The kinetic energy of maleic anhydride from density matrices under an energy cap

Maleic anhydride, C₄H₂O₃, is the planar ring O–C(O)–CH–CH–C(O), numbered 1 to 5 in that order, with O6 on C2 and O7 on C5. The ring atoms lie on a circle in the yz plane, with z pointing from its centre to O1 and numbers increasing from +z towards +y, and outside bonds are radial. Its bonds, and their symmetric copies, are O1–C2 = 1.38, C2–C3 = 1.49, C3–C4 = 1.35, C2–O6 = 1.19 and C–H = 1.09 Å. Ĥ is the Coulomb Hamiltonian of 8 π electrons (42 more are frozen) in 7 orbitals: π₁² π₂² π₃² π₄² of Hartree–Fock (RHF) in cc-pVDZ, and the 3 virtual π combinations closest to the STO-3G space. Its rounded integrals define a finite-basis problem, not the continuum one. Energies are in mEh, with totals counted from E(RHF) = −377.255 Eh. The Fock levels are π₁ −701 (45% on O1), π₂ −579 (31% each on O6 and O7), π₃ −506 (44% on O1), π₄ −438 (39% each on C3 and C4), π₅ 97 (22% each on C3 and C4), π₆ 280 (30% each on C2 and C5) and π₇ 330 (27% each on C3 and C4). Percentages are uncertified weights of orbitals on atoms and, below, of vectors in excitations i → a of the RHF determinant (only the largest are listed).

ψ is the lowest of 254 ¹A₁ states (in C₂v), and A is the kinetic energy, ½Σp² over the 8 active electrons (in Eh). Operators are projected on these states. Enclose ⟨A⟩ in ψ by semidefinite programs over the 353 elements of the one- and two-electron density matrices, given the electron number N, the spin S and an upper bound U on the energy. Bounds are rounded outwards. Widths are taken from the printed bounds; other table entries, intermediate steps and diagnostics use unrounded values.

The one-electron matrix of A has the rounded eigenvalues 0.943, 1.359, 1.428, 2.112, 2.346, 3.069, 3.272. Filling the unrounded ones from either end with 4 pairs gives A₋ = 11.68 ≤ A ≤ A₊ = 21.6. Shell by shell, RHF gives 2×1.645 (π₁) + 2×1.772 (π₂) + 2×2.168 (π₃) + 2×1.299 (π₄) ≈ 13.77. Every state has ⟨O†O⟩ ≥ 0 for O ~ aa (D), a†a† (Q) and a†a (G), and ⟨O†O + OO†⟩ ≥ 0 for aaa (T1) and a†aa (T2). For O ~ a†a that keep its spin and spatial symmetry, the eigenstate ψ also obeys 9 Brillouin equations ⟨[Ĥ, O]⟩ = 0 (B) and, being the lowest, stability, ⟨[O†, [Ĥ, O]]⟩ ≥ 0 (St). So ⟨A⟩ lies between the extremes of A over all density matrices that pass these tests and have ⟨Ĥ⟩ ≤ U; no gap is needed. With U = −77.66, from full CI, verified dual solutions give these intervals, whose widths are in units of 0.0376, the distance from RHF's 13.7677 to the uncertified true 13.8053:
conditions | largest block | seconds | energy ≥ | ⟨A⟩ | width
D and occupations ≤ 2 | 16 | 0.11 | −2469 | [11.68, 21.60] | 260
DQ | 16 | 0.15 | −192 | [13.07, 17.10] | 110
DQG | 25 | 0.27 | −83.0 | [13.56, 14.04] | 13
DQG + B | 25 | 0.29 | −83.0 | [13.72, 13.89] | 4.5
DQG + T1 + T2 | 172 | 6.2 | −77.746 | [13.775, 13.836] | 1.6
DQG + T1 + T2 + B | 172 | 6.1 | −77.746 | [13.796, 13.815] | 0.51

B removes 65% of the DQG width. It cannot raise the energy bound, since the relaxed set is closed under orbital rotations. T1 and T2 take the distance from that bound to U from 5.34 to 0.086, for which a square-root law predicts a width of 0.48×√(0.086/5.34) ≈ 0.061; it is 0.061. Keeping occupations between 0 and 2, DQG + B gives [13.71, 13.94] without D, [13.68, 14.01] without Q and [13.55, 16.94] without G.

On states of this N and S, with the squares O†O sorted by O's spin, the DQG certificates read, with rounded multipliers, A − 13.56 ⪰ 0.0210(U − Ĥ) + squares, whose mean in ψ includes 42% from singlet G, 27% from singlet Q and 18% from triplet G; and 14.04 − A ⪰ 0.0236(U − Ĥ) + squares, whose mean in ψ includes 43% from singlet G, 25% from singlet Q and 18% from triplet G. DQG's extreme one-electron density matrices (uncertified) differ most in:
element | of A | at the minimum | in ψ | at the maximum
π₁–π₆ | 0.689 | −0.102 | −0.022 | 0.038
π₂–π₅ | 0.597 | −0.131 | −0.044 | 0.006
π₂–π₇ | 0.366 | −0.048 | −0.025 | 0.012
π₄–π₆ | 0.314 | −0.051 | −0.040 | 0.008
The minimum has |⟨[Ĥ, O]⟩| = 120 for the rotation of π₁ into π₆, and a violated doublet T2 condition, led by a†(π₆) a(π₆) a(π₅). The maximum has |⟨[Ĥ, O]⟩| = 120 for the rotation of π₁ into π₆, and a violated doublet T2 condition, led by a†(π₆) a(π₄) a(π₇).

Looser caps give these intervals, beside the extremes over genuine states under the same cap:
cap U | all ¹A₁ states (uncertified) | DQG | DQG + B | DQG + B + St
none | – | [11.68, 21.60] | [13.55, 20.44] | [13.59, 17.99]
0 (RHF) | [13.00, 14.81] | [12.96, 14.84] | [13.62, 14.32] | [13.62, 14.32]
−73.5 (CISD) | [13.60, 14.02] | [13.48, 14.12] | [13.70, 13.92] | [13.70, 13.92]
−77.66 (full CI) | [13.800, 13.811] | [13.56, 14.04] | [13.72, 13.89] | [13.72, 13.89]

Under the RHF and CISD caps, DQG + B gives a narrower interval than perfect knowledge of which density matrices belong to states would. With no cap, B and St leave 44% of DQG's interval, and B alone 69%. The RHF value, 13.7677, is first excluded by DQG + T1 + T2, and DQG + T1 + T2 + B proves that correlation in this space raises ⟨A⟩ by 0.028 to 0.048 Eh.